Two-electron density-matrix bounds for HSiN⁺, (7e, 8o)

The model geometry is linear, with these bond lengths in Å: Si–N 1.63; Si–H 1.49. H is the Coulomb Hamiltonian of 7 electrons in the 8 natural orbitals of a ²B₁ CASSCF/cc-pVDZ solution, with 7 inner orbitals (5 a₁, 1 b₁, 1 b₂) kept full. This finite model is defined by its integrals in double precision, and its lower bounds say nothing about the continuum.

Orbitals (C2v labels; main atomic weights):
1 (a₁): σ(Si–H); Si 3s 46%, H 1s 35%
2 (a₁): σ(Si–N); N 2p 61%, Si 3p 20%
3 (b₂): π(Si–N); N 2p 65%, Si 3p 33%
4 (b₁): π(Si–N); N 2p 78%, Si 3p 20%
5 (b₂): π*(Si–N); Si 3p 61%, N 2p 34%
6 (a₁): σ*(Si–N, Si–H); Si 3s 43%, N 2p 26%
7 (b₁): π*(Si–N); Si 3p 68%, N 2p 21%, non-valence 11%
8 (a₁): σ*(Si–N, Si–H); Si 3p 42%, H 1s 28%, non-valence 18%

The determinant Φ with occupations |22210000⟩ and unpaired spins up lies at −343.4908 hartree. E is H's lowest doublet eigenvalue, in millihartree (mEh) from there, and −E will be called the correlation energy. How closely does each positivity condition bound E, and what does it forbid?

Energy bounds are rounded outwards (lower ones down, upper ones up). The gaps and percentages that follow come from the printed numbers, and are rounded down where marked ≥.

⟨H⟩ is linear in the one- and two-electron density matrices (the moments), so its minimum under conditions that every state obeys is a lower bound, here certified in interval arithmetic. The minimizing moments are called the optimum. With annihilators a, occupations n = a†a and their total N, ⟨B†B⟩ ≥ 0 for any linear combination B of monomials aa (D), a†a† (Q) or a†a (G). For aaa (T1) or a†aa (T2), the three-electron terms cancel in ⟨B†B + BB†⟩ ≥ 0. With S_z = S = 1/2, the sum rules are ⟨X(N↑ − 4)⟩ = ⟨X(N↓ − 3)⟩ = ⟨XS₊⟩ = 0 for X = 1 or a†a. They fix 6 ↑↑, 12 ↑↓ and 3 ↓↓ electron pairs, and 6, 20 and 10 hole pairs. The 876 distinct moments fill blocks of these sizes.
operators | A₁ | A₂ | B₁ | B₂
D, Q, ΔS_z = 0 | 24 | 8 | 16 | 16
D, Q, ΔS_z = ±1 | 8 | 4 | 8 | 8
G, ΔS_z = 0 | 48 | 16 | 32 | 32
G, ΔS_z = ±1 | 24 | 8 | 16 | 16
T1, ΔS_z = ±1/2 | 64 | 48 | 56 | 56
T1, ΔS_z = ±3/2 | 12 | 16 | 14 | 14
T2, ΔS_z = ±1/2 | 224 | 144 | 184 | 184
T2, ΔS_z = ±3/2 | 64 | 48 | 56 | 56

H couples Φ by V = 147 mEh to a function with occupations |22012000⟩ that lies Δ = 636 above it, so those two alone reach about Δ/2 − √(V² + Δ²/4) = −32. Full CI (588 ²B₁ functions) gives a state Ψ with the leading weights |22210000⟩ 0.898, |22012000⟩ 0.023, |21111100⟩ 0.016, |22101010⟩ 0.012, |20210200⟩ 0.010, |21200110⟩ 0.0073 and occupations 1.972, 1.937, 1.906, 0.977, 0.094, 0.072, 0.028, 0.015. Another doublet lies only about 4.3 mEh higher, so an optimum may resemble a mixture of states more than Ψ. Ψ proves E ≤ −124.088 and is numerically exact, so a lower bound's gap to that is its own slack. Among cheaper upper bounds, CISD (78 functions) gives −113.6, CISDT (248 functions) gives −116.0 and CISDTQ (460 functions) gives −123.70, with excitations counted by orbital occupations.

In the ladder, Pauli caps each spin orbital at one electron. An eigenvalue is the least value of a condition's mean square over B with coefficients of norm 1, and the last column has those below −10⁻⁵ of the next two conditions, at each optimum.
conditions | E ≥ | gap | gap over −E | seconds | eigenvalues
D | −3667 | 3542.912 | 2855% | 0.5 | Q −2.5, G −8.9
D+Pauli | −2687 | 2562.912 | 2065% | 0.6 | Q −1.0, G −4.7
DQ | −1092 | 967.912 | 780% | 0.5 | G −1.8, T1 −0.46
DG | −147.8 | 23.712 | 19% | 0.8 | Q −0.025, T1 −0.032
DQG | −144.9 | 20.812 | 17% | 0.8 | T1 −0.022, T2 −0.030
DQG+T1 | −134.30 | 10.212 | 8.2% | 1.6 | T2 −0.0071
DQG+T2 | −125.272 | 1.184 | 0.95% | 12 | T1 −0.00075
DQG+T1+T2 | −125.239 | 1.151 | 0.93% | 11 | –

D alone lets orbital 1 [σ(Si–H)] hold 3.22 electrons, and Pauli closes 28% of the D gap.

The D+Pauli optimum violates Q, for example on orbitals 1 [σ(Si–H)] and 6 [σ*(Si–N, Si–H)]. For B = a†₁↑a†₆↑, B†B = (1−n₁↑)(1−n₆↑) = 1 − n₁↑ − n₆↑ + n₁↑n₆↑ has the mean 0.006 in Ψ, but −0.713 in that optimum. In all, Q closes 62% of the D+Pauli gap. Imposing this inequality alone gives E ≥ −2672, or 0.9% of the gain from Q. All of Q on these 2 orbitals gives E ≥ −2369, or 20% of that gain.

The DQ optimum violates G, for example on orbitals 5, 7 [π*(Si–N)]. For B = a†₇↑a₅↑, B†B = n₅↑(1−n₇↑) = n₅↑ − n₅↑n₇↑ has the mean 0.041 in Ψ, but −0.167 in that optimum. In all, G closes 98% of the DQ gap. Imposing this inequality alone gives E ≥ −1090, or 0.2% of the gain from G. All of G on these 2 orbitals gives E ≥ −1090, or 0.2% of that gain.

The DG optimum violates Q, for example on orbitals 2 [σ(Si–N)], 3 [π(Si–N)], 5 [π*(Si–N)] and 6 [σ*(Si–N, Si–H)]. Take B₁ = a†₅↑a†₅↓, B₂ = a†₆↑a†₆↓, B₃ = a†₃↑a†₃↓ and B₄ = a†₂↑a†₂↓.
rounded mean of | Ψ | DG
B₁†B₁ = (1−n₅↑)(1−n₅↓) = 1 − n₅↑ − n₅↓ + n₅↑n₅↓ | 0.934 | 0.938
B₂†B₂ = (1−n₆↑)(1−n₆↓) = 1 − n₆↑ − n₆↓ + n₆↑n₆↓ | 0.945 | 0.936
B₃†B₃ = (1−n₃↑)(1−n₃↓) = 1 − n₃↑ − n₃↓ + n₃↑n₃↓ | 0.028 | 0.029
B₄†B₄ = (1−n₂↑)(1−n₂↓) = 1 − n₂↑ − n₂↓ + n₂↑n₂↓ | 0.014 | 0.021
B₁†B₂ = a₅↓a₅↑a†₆↑a†₆↓ = a†₆↑a†₆↓a₅↓a₅↑ | 0.007 | 0.016
B₁†B₃ = a₅↓a₅↑a†₃↑a†₃↓ = a†₃↑a†₃↓a₅↓a₅↑ | −0.154 | −0.122
B₁†B₄ = a₅↓a₅↑a†₂↑a†₂↓ = a†₂↑a†₂↓a₅↓a₅↑ | −0.018 | −0.030
B₂†B₃ = a₆↓a₆↑a†₃↑a†₃↓ = a†₃↑a†₃↓a₆↓a₆↑ | −0.028 | −0.031
B₂†B₄ = a₆↓a₆↑a†₂↑a†₂↓ = a†₂↑a†₂↓a₆↓a₆↑ | −0.104 | −0.128
B₃†B₄ = a₃↓a₃↑a†₂↑a†₂↓ = a†₂↑a†₂↓a₃↓a₃↑ | 0.006 | −0.008
For B = B₁ + B₂ + 4B₃ + 5B₄, the last column gives ⟨B†B⟩ = 0.938 + 0.936 + 16×0.029 + 25×0.021 + 2×0.016 − 8×0.122 − 10×0.030 − 8×0.031 − 10×0.128 − 40×0.008 = −0.229, against 0.255 in Ψ. In all, Q closes 12% of the DG gap. Imposing this 4×4 block alone gains next to nothing. All of Q on these 4 orbitals gives E ≥ −147.6, or 6.9% of the gain from Q.

The DQG optimum violates T1, for example on orbitals 3 [π(Si–N)] and 5 [π*(Si–N)]. For B = a₅↑a₃↓a₃↑ (braces are anticommutators), {B†, B} = n₃↑n₃↓n₅↑ + (1−n₃↑)(1−n₃↓)(1−n₅↑) = 1 − n₃↑ − n₃↓ − n₅↑ + n₃↑n₃↓ + n₃↑n₅↑ + n₃↓n₅↑ has the mean 0.003 in Ψ, but −0.012 in that optimum. In all, T1 closes 51% of the DQG gap. Imposing this inequality alone gains next to nothing. All of T1 on these 2 orbitals gains next to nothing.

The DQG optimum violates T2, for example on orbitals 3, 4 [π(Si–N)] and 5 [π*(Si–N)]. For B = a†₄↓a₅↑a₃↑, {B†, B} = n₃↑(1−n₄↓)n₅↑ + (1−n₃↑)n₄↓(1−n₅↑) = n₄↓ − n₃↑n₄↓ + n₃↑n₅↑ − n₄↓n₅↑ has the mean 0.004 in Ψ, but −0.009 in that optimum. In all, T2 closes 94% of the DQG gap. Imposing this inequality alone gains next to nothing. All of T2 on these 3 orbitals gains next to nothing.

The DQG+T1 optimum violates T2, for example on orbitals 2 [σ(Si–N)] and 6, 8 [σ*(Si–N, Si–H)]. Take B₁ = a†₂↑a₆↓a₂↓ and B₂ = a†₈↑a₈↓a₆↓.
rounded mean of | Ψ | DQG+T1
{B₁†, B₁} = (1−n₂↑)n₂↓n₆↓ + n₂↑(1−n₂↓)(1−n₆↓) = n₂↑ − n₂↑n₂↓ − n₂↑n₆↓ + n₂↓n₆↓ | 0.0085 | 0.0105
{B₂†, B₂} = n₆↓(1−n₈↑)n₈↓ + (1−n₆↓)n₈↑(1−n₈↓) | 0.0016 | 0.0000
{B₁†, B₂} = −[n₆↓ + (1−n₆↓)]a†₂↓a†₈↑a₈↓a₂↑ = −a†₂↓a†₈↑a₈↓a₂↑ | 0.0019 | 0.0025
In the last column B₂ has a mean square of about zero, which by Cauchy–Schwarz leaves no room for such a cross term. For B = B₁ − 3B₂, ⟨B†B + BB†⟩ = 0.0105 + 9×0.0000 − 6×0.0025 = −0.0045, against 0.0115 in Ψ. In all, T2 closes 89% of the DQG+T1 gap. Imposing this 2×2 block alone gains next to nothing. All of T2 on these 3 orbitals gives E ≥ −134.23, or 0.8% of the gain from T2.

The optima's moments, here and above, are uncertified. In this selection, n with no arrow counts both spins, and S is an orbital's spin.
rounded mean of | Ψ | DQG+T1+T2 | DQG+T1 | DQG | DQ
n₁ | 1.972 | 1.971 | 1.964 | 1.954 | 1.287
n₂ | 1.937 | 1.934 | 1.922 | 1.916 | 1.142
n₃ | 1.906 | 1.884 | 1.653 | 1.575 | 1.206
n₄ | 0.977 | 0.995 | 1.217 | 1.293 | 1.173
n₅ | 0.094 | 0.095 | 0.089 | 0.092 | 0.582
n₆ | 0.072 | 0.075 | 0.086 | 0.089 | 0.822
n₇ | 0.028 | 0.031 | 0.053 | 0.064 | 0.538
n₈ | 0.015 | 0.015 | 0.016 | 0.018 | 0.249
a†₅↑a†₅↓a₃↓a₃↑ | −0.154 | −0.152 | −0.123 | −0.120 | −0.229
a†₆↑a†₆↓a₂↓a₂↑ | −0.104 | −0.105 | −0.114 | −0.115 | −0.372
a†₆↑a†₆↓a₁↓a₁↑ | −0.056 | −0.057 | −0.055 | −0.064 | 0.072
S₃·S₅ | −0.018 | −0.017 | −0.013 | −0.008 | −0.001
S₂·S₆ | −0.014 | −0.014 | −0.015 | −0.015 | 0.005

So −125.239 ≤ E ≤ −124.088. CISD provably holds at least 113.6/144.9 ≥ 78.3% of the correlation energy by DQG, and 113.6/125.239 ≥ 90.7% by DQG+T1+T2.